4-state Potts model on the pyrochlore lattice, with J₁, J₂ and J₃

The infinite pyrochlore lattice has sites (0,0,0), (1,1,0), (1,0,1), (0,1,1), repeated with periods (2,2,0), (2,0,2) and (0,2,2), with metric R² = x² + y² + z². Each site has one of 4 colours s, and H = Σ J δ(sᵢ, sⱼ), counting each pair once, with couplings labelled by symmetry class.

class | R² | example | pairs per site
1 | 2 | (0,0,0) to (1,1,0) | 3
2 | 6 | (0,0,0) to (2,−1,1) | 6
3 | 8 | (0,0,0) to (−2,2,0), no site at its midpoint | 3

Bound the ground-state energy per site, E₀, for (J₁, J₂, J₃) = (−12, 2, 1), (−6, 1, 1), (3, 3, 2), (12, 3, 2) and (5, 1, 2).

With spatial averages P = ⟨δ(sᵢ, sⱼ)⟩, the energy per site is E = 3J₁P₁ + 6J₂P₂ + 3J₃P₃. An inequality that holds in every state of a small cluster can be averaged over all the cluster's symmetry images. That makes it a linear constraint on these moments in any configuration, periodic or not. Below, a, b, c, … are the values on a cluster's sites, in order, and brackets give the classes of their pairs. Each step adds a constraint that the last optimum violates, and minimizes E again. The steps were picked from a wider search, with the final certificate known.

For (−12, 2, 1), E = −36P₁ + 12P₂ + 3P₃. Term by term, E ≥ −36 at the moments (P₁, P₂, P₃) = (1, 0, 0).
On the triangle a (−1,−1,0), b (0,0,0), c (1,0,1) [ab, bc in class 1; ac in 2], weights 1, −1, 1 give ⟨Σ N²⟩ = 3 − 4P₁ + 2P₂ ≥ 1, or L₁ = 1 − 2P₁ + P₂ ≥ 0. Here N is the total weight of the sites of one colour, and 4 integers with a given sum have the least Σ N² when as equal as possible. It was −1 at the last optimum; now linear programming gives E ≥ −24 at (1, 1, 0).
On the right triangle a (2,−2,0), b (0,0,0), c (1,0,1) [bc in 1; ac in 2; ab in 3], weights 1, 1, −1 give ⟨Σ N²⟩ = 3 − 2P₁ − 2P₂ + 2P₃ ≥ 1, or L₂ = 1 − P₁ − P₂ + P₃ ≥ 0. It was −1; now E ≥ −21 at (1, 1, 1).
The certificate is E + 21 = 15L₁ + 3L₂ + 3(1 − P₁), in which no term is negative. From above, a search of periodic cells suggests colour 1 everywhere. Per cell 12 of 12, 24 of 24 and 12 of 12 pairs are alike, which matches the optimum, so E₀ = −21.
Relative to the ordering energy (a uniformly random configuration’s energy minus this one’s), −21/4 + 21 = 63/4, the gap went 95%, 19%, 0, and dropping one constraint reopens it to 95% (L₁) or 19% (L₂). For general couplings the multipliers are 6J₂ + 3J₃ on L₁, 3J₃ on L₂ and −3J₁ − 12J₂ − 9J₃ on (1 − P₁). Varying J₃ alone, the proof holds for 0 ≤ J₃ ≤ 4/3.

For (−6, 1, 1), E = −18P₁ + 6P₂ + 3P₃. With L₁ and L₂, E ≥ −10 at (2/3, 1/3, 0).
On the tetrahedron a (0,0,0), b (−2,2,0), c (0,1,1), d (−2,0,2) [ac in 1; bc, cd in 2; ab, ad, bd in 3], weights 1, 1, −1, 1 give ⟨Σ N²⟩ = 4 − 2P₁ − 4P₂ + 6P₃ ≥ 1+1, or L₃ = 1 − P₁ − 2P₂ + 3P₃ ≥ 0. It was −1/3; now E ≥ −39/4 at (3/4, 1/2, 1/4).
On a (0,0,0), b (−3,1,0), c (−2,2,0), d (0,1,1), e (−2,0,2) [ad, bc in 1; be, cd, de in 2; ac, ae, ce in 3; ab, bd in a further class 4, with R² = 10], weights 1, −1, 1, −1, 1 give ⟨Σ N²⟩ = 5 − 4P₁ − 6P₂ + 6P₃ ≥ 1, or L₄ = 2 − 2P₁ − 3P₂ + 3P₃ ≥ 0. It was −1/4; now E ≥ −29/3 at (2/3, 1/3, 1/9).
On a (3,0,−1), b (3,−1,0), c (4,0,0), d (1,1,0), e (2,2,0), f (1,0,1), g (3,2,1), k (2,0,2), l (3,1,2), with [ab] for δ(a, b), add these lines, whose means follow the arrows:
  −2([ab] + [ac] + [bc]) − 8([df] + [eg] + [kl]) → −30P₁
  −4([dg] + [dk] + [ef] + [el] + [fl] + [gk]) − 5([ad] + [ae] + [bf] + [bk] + [cg] + [cl]) → −54P₂
  8([dl] + [ek] + [fg]) + 7([af] + [ag] + [bd] + [bl] + [ce] + [ck]) → 66P₃
Over 4⁹ states the least sum is −30, so L₅ = 5 − 5P₁ − 9P₂ + 11P₃ ≥ 0. It was −1/9; now E ≥ −135/14 at (9/14, 2/7, 1/14).
The certificate is E + 135/14 = (117/14)L₁ + (3/14)L₃ + (3/14)L₅. Take colour 1 at (0,0,0), (1,1,0), (2,2,0), (3,3,0), (1,0,1), (0,1,1), (3,2,1), (0,3,3); otherwise colour 2, with periods (2,0,2), (2,4,−2), (−2,4,2) (16-site cell). Per cell 36 of 48, 48 of 96 and 16 of 48 pairs are alike, and the moments are (3/4, 1/2, 1/3), so −135/14 ≤ E₀ ≤ −19/2. The gap, (3/14)·(1/4) + (3/14)·(5/12) = 1/7, comes from L₃ = 1/4 and L₅ = 5/12. The search did not close it.
Relative to the ordering energy, −9/4 + 19/2 = 29/4, the gap went 6.9%, 3.4%, 2.3%, 2.0%, and dropping one constraint widens it to 117% (L₁), 2.1% (L₃) or 2.3% (L₅). The simpler choice of colour 1 everywhere has moments (1, 1, 1), so the certificate's nonzero terms are L₃ = 1 and L₅ = 2, and it lies (3/14)·1 + (3/14)·2 = 9/14 above the lower bound.

For (3, 3, 2), E = 9P₁ + 18P₂ + 6P₃. With L₁ to L₅, E ≥ 0 at (0, 0, 0).
On a (1,1,0), b (2,2,0), c (1,0,1), d (2,0,2), e (0,2,2) [ab, ac, cd in 1; ad, ae, bc, ce in 2; bd, be, de in 3], unit weights give ⟨Σ N²⟩ = 5 + 6P₁ + 8P₂ + 6P₃ ≥ 4+1+1+1, or L₆ = −1 + 3P₁ + 4P₂ + 3P₃ ≥ 0. It was −1; now E ≥ 2 at (0, 0, 1/3).
On a (1,1,0), b (2,2,0), c (1,0,1), d (0,1,1), e (2,0,2) [ab, ac, ad, cd, ce in 1; ae, bc, bd, de in 2; be in 3], unit weights give ⟨Σ N²⟩ = 5 + 10P₁ + 8P₂ + 2P₃ ≥ 4+1+1+1, or L₇ = −1 + 5P₁ + 4P₂ + P₃ ≥ 0. It was −2/3; now E ≥ 5/2 at (1/6, 0, 1/6).
On a (1,1,0), b (2,2,0), c (1,0,1), d (0,1,1), e (2,0,2), f (0,2,2) [ab, ac, ad, cd, ce, df in 1; ae, af, bc, bd, cf, de in 2; be, bf, ef in 3], unit weights give ⟨Σ N²⟩ = 6 + 12P₁ + 12P₂ + 6P₃ ≥ 4+4+1+1, or L₈ = −2 + 6P₁ + 6P₂ + 3P₃ ≥ 0. It was −1/2; now E ≥ 3 at (1/3, 0, 0).
On a (1,1,0), b (2,2,0), c (1,0,1), d (0,1,1), e (3,2,1), f (2,3,1), g (2,0,2), k (3,1,2), l (0,2,2), m (1,3,2), add:
  2[ab] + [ac] + [ad] + [be] + [bf] + [cg] + [dl] + [ek] + [fm] → 10P₁
  [ae] + [af] + [ag] + [al] + [bc] + [bd] + [bk] + [bm] + [ck] + [cl] + [dg] + [dm] + [eg] + [em] + [fk] + [fl] → 16P₂
  [ak] + [am] + [bg] + [bl] + [ce] + [df] + [gl] + [km] → 8P₃
Over 4¹⁰ states the least sum is 4, so L₉ = −2 + 5P₁ + 8P₂ + 4P₃ ≥ 0. It was −1/3; now E ≥ 10/3 at (2/9, 0, 2/9).
The certificate is E − 10/3 = (2/3)L₈ + L₉ + 6P₂. Take colour 1 at (0,0,0), (2,2,0), (3,3,0), (1,5,0), (1,−2,3), (0,−1,3), (2,1,3), (1,2,3); colour 2 at (1,−1,−2), (0,2,−2), (0,−1,−1), (1,2,−1), (3,2,1), (0,5,1), (1,−1,2), (0,2,2); colour 3 at (1,−2,−1), (1,1,0), (0,4,0), (0,1,1), (1,4,1), (0,−2,2), (3,1,2), (1,1,4), (0,4,4), (0,1,5); otherwise colour 4, with periods (4,0,0), (2,6,0), (2,0,6) (36-site cell). Per cell 24 of 108, 0 of 216 and 24 of 108 pairs are alike, which matches the optimum, so E₀ = 10/3.
Relative to the ordering energy, 33/4 − 10/3 = 59/12, the gap went 68%, 27%, 17%, 6.8%, 0, and dropping one constraint reopens it to 2.7% (L₈) or 6.8% (L₉). In this structure (0,3,3), (0,4,0), (1,0,9) and (1,1,0) and their periodic copies can each change at no cost, and no two share a term, so the residual entropy is at least (1/9) ln 2 per site.

For (12, 3, 2), E = 36P₁ + 18P₂ + 6P₃. With L₁ to L₉, E ≥ 5 at (0, 1/6, 1/3).
The certificate is E − 5 = 3L₇ + L₈ + 15P₁. Take colour 1 at (0,0,0), (2,3,1), (0,5,1), (0,2,2); colour 2 at (1,5,0), (1,0,1), (3,2,1), (1,3,2); colour 3 at (1,1,0), (3,3,0), (1,4,1), (1,2,3); otherwise colour 4, with periods (2,0,2), (2,4,−2), (−2,4,2) (16-site cell). Per cell 0 of 48, 16 of 96 and 16 of 48 pairs are alike, which matches the optimum, so E₀ = 5.
Relative to the ordering energy, 15 − 5 = 10, dropping one constraint reopens the gap to 10% (L₇) or 5.0% (L₈). For general couplings the multipliers are 3J₂ − 3J₃ on L₇, 2J₃ − J₂ on L₈ and 3J₁ − 9J₂ + 3J₃ on P₁. Varying J₃ alone, the proof holds for 3/2 ≤ J₃ ≤ 3. Below 3/2 the structure is beaten by colour 1 at (0,0,0); colour 2 at (1,1,0); colour 3 at (0,1,1); otherwise colour 4, with periods (2,2,0), (2,0,2), (0,2,2) (4-site cell), with moments (0, 0, 1). Above 3 it is beaten by colour 1 at (0,0,0), (2,3,1), (0,5,1), (0,2,2); colour 2 at (2,2,0), (1,5,0), (1,0,1), (1,3,2); colour 3 at (0,4,0), (0,1,1), (3,2,1), (0,3,3); otherwise colour 4, with periods (2,0,2), (2,4,−2), (−2,4,2) (16-site cell), with moments (0, 5/24, 1/4).

For (5, 1, 2), E = 15P₁ + 6P₂ + 6P₃. With L₁ to L₉, E ≥ 2 at (0, 1/3, 0).
The certificate is E − 2 = L₈ + 9P₁ + 3P₃. Take colour 1 at (1,2,−1), (0,0,0), (2,−1,1), (2,3,1), (3,1,2), (0,2,2), (−1,0,3), (1,1,4); colour 2 at (1,1,0), (3,3,0), (−1,2,1), (−2,0,2), (2,0,2), (0,−1,3), (1,2,3), (0,1,5); colour 3 at (2,1,−1), (−2,2,0), (0,1,1), (3,2,1), (1,−1,2), (1,3,2), (3,0,3), (0,0,4); otherwise colour 4, with periods (4,4,0), (4,0,4), (0,4,4) (32-site cell). Per cell 0 of 96, 72 of 192 and 0 of 96 pairs are alike, and the moments are (0, 3/8, 0), so 2 ≤ E₀ ≤ 9/4. The gap, 1/4, comes from L₈ = 1/4. The search did not close it.
Relative to the ordering energy, 27/4 − 9/4 = 9/2, the gap is 5.6%, and dropping one constraint widens it to 17% (L₈). The simpler choice of colour 1 at (0,0,0), (2,3,1), (0,5,1), (0,2,2); colour 2 at (2,2,0), (1,5,0), (1,0,1), (1,3,2); colour 3 at (0,4,0), (0,1,1), (3,2,1), (0,3,3); otherwise colour 4, with periods (2,0,2), (2,4,−2), (−2,4,2) (16-site cell) has moments (0, 5/24, 1/4), so the certificate's nonzero term is P₃ = 1/4, and it lies 3·(1/4) = 3/4 above the lower bound.

The searches whose results were kept took 1 s.